Lowest level of a dodecomino with free, attractive and hard walls

· · · A ·
B C D E F
G H I J K
L · · · ·

In the union of these 12 unit squares, a particle has the energy ∫|∇ψ|² + ∮αψ², so that ∂ψ/∂n + αψ = 0 on the boundary. Here α = ∞ (hard, ψ = 0) along the left of BGL; α = −1 along the left of A and the right of A; and α = 0 (free, or Neumann) on every other wall. Bound the lowest eigenvalue λ, in the continuum, and decide its sign. Also bound s = ∫ψ² over the walls with α = −1, for the normalized ground state.

Bounds are rounded outwards (lower ones down, upper ones up). Gaps and the bounds on s come from the printed numbers.

Along a straight run of squares, the energy per unit probability is at least the lowest level of an interval with the same length and end coefficients.

direction | runs | length | α at the ends | level ≥
along x | A | 1 | −1, −1 | −2.383
along x | BCDEF, GHIJK | 5 | 0, ∞ | 0.098
along x | L | 1 | 0, ∞ | 2.467
along y | AEJ, BGL | 3 | 0, 0 | 0
along y | CH, DI, FK | 2 | 0, 0 | 0

No square's two runs are cheaper than A's, so slicing gives λ ≥ −2.383.

From above, try a piecewise bilinear ψ with these corner values:

 ·  ·  · 19 19  ·
 0  1  2  9  9  3
 0  1  2  3  3  3
 0  0  1  2  2  2
 0  0  ·  ·  ·  ·

Summed over A to L, ∫|∇ψ|² = (600 + 6 + 6 + 186 + 216 + 144 + 4 + 12 + 12 + 6 + 6 + 0)/6 = 599/3 and ∫ψ² = (7356 + 12 + 84 + 660 + 1404 + 792 + 4 + 42 + 150 + 228 + 228 + 0)/36 = 2740/9. The integral of ψ² is 1226/3 where α = −1. So λ ≤ −1881/2740 ≤ −0.6864.

Hersch's method gives each shared edge its own number p, and adds p∫ψ² over that edge to the energy on one side and −p∫ψ² on the other, which changes nothing in total. Each square then separates into intervals with these Robin coefficients at their ends (α at walls), and λ is at least the lowest square's level. The table gives each interval's two coefficients and its ground state, with rounded constants and coordinates measured within the square, and adds up the exact levels, each rounded down.

square | x ends: ground state | y ends: ground state | level ≥
A | (−1, −1): cosh(1.54x − 0.77) | (1.8, 0): cos(1.04(1−y)) | −2.383 + 1.091 = −1.292
B | (∞, −1.4): sinh(1.14x) | (0.1, 0): cos(0.311(1−y)) | −1.301 + 0.096 = −1.205
C | (1.4, −1.2): sinh(1.18x + 1.2) | (0.3, 0): cos(0.522(1−y)) | −1.395 + 0.272 = −1.123
D | (1.2, −1.4): cosh(1.41x + 1.3) | (1.1, 0): cos(0.890(1−y)) | −1.999 + 0.792 = −1.207
E | (1.4, 1.2): cos(1.46x − 0.77) | (1, −1.8): cosh(1.83y + 0.61) | 2.118 − 3.340 = −1.222
F | (−1.2, 0): cosh(1.37(1−x)) | (0.9, 0): cos(0.827(1−y)) | −1.869 + 0.684 = −1.185
G | (∞, −1.6): sinh(1.43x) | (1.8, −0.1): sin(0.973y + 0.50) | −2.031 + 0.946 = −1.085
H | (1.6, −1): sinh(0.917x + 0.65) | (0, −0.3): cosh(0.577y) | −0.841 − 0.333 = −1.174
I | (1, −0.2): cos(0.686x − 0.97) | (0, −1.1): cosh(1.28y) | 0.470 − 1.647 = −1.177
J | (0.2, 0): cos(0.433(1−x)) | (0, −1): cosh(1.20y) | 0.187 − 1.440 = −1.253
K | (0, 0): 1 | (0, −0.9): cosh(1.12y) | −1.247
L | (∞, 0): sin(πx/2) | (0, −1.8): cosh(1.88y) | 2.467 − 3.554 = −1.087

Hence λ ≥ −1.292, set by A. Subdividing tightens this. Each row below uses the optimal p on its grid for the lower bound, and Rayleigh–Ritz with piecewise biquadratic functions for the upper one. The best trial state's kinetic energy is 1.15. Graded parts grow as 1:3:5:… from both ends.

parts per side | numbers p | functions | lower | upper | gap/kinetic energy | time
1 | 15 | 60 | −1.280 | −1.165 | 10% | 9 ms
2 equal | 78 | 216 | −1.265 | −1.187 | 6.8% | 20 ms
4 graded | 348 | 816 | −1.223 | −1.202 | 1.8% | 40 ms
8 graded | 1464 | 3168 | −1.2101 | −1.2047 | 0.47% | 0.1 s
16 graded | 6000 | 12480 | −1.2066 | −1.2052 | 0.12% | 0.6 s

The attraction pulls λ below zero, which the bilinear trial state is the first to prove.

If α = −1 is changed to β, the old ground state shows that the new level is at most −1.2052 + (β + 1)s.

β | lower | upper | hence
−1.5 | −2.5667 | −2.5631 | s ≤ 2.73
−1.1 | −1.4513 | −1.4486 | s ≤ 2.47
−0.9 | −0.9793 | −0.9771 | s ≥ 2.25
−0.5 | −0.26459 | −0.26374 | s ≥ 1.88

The best biquadratic trial state has s = 2.36, with 50.1% along the right of A and 49.9% along the left of A.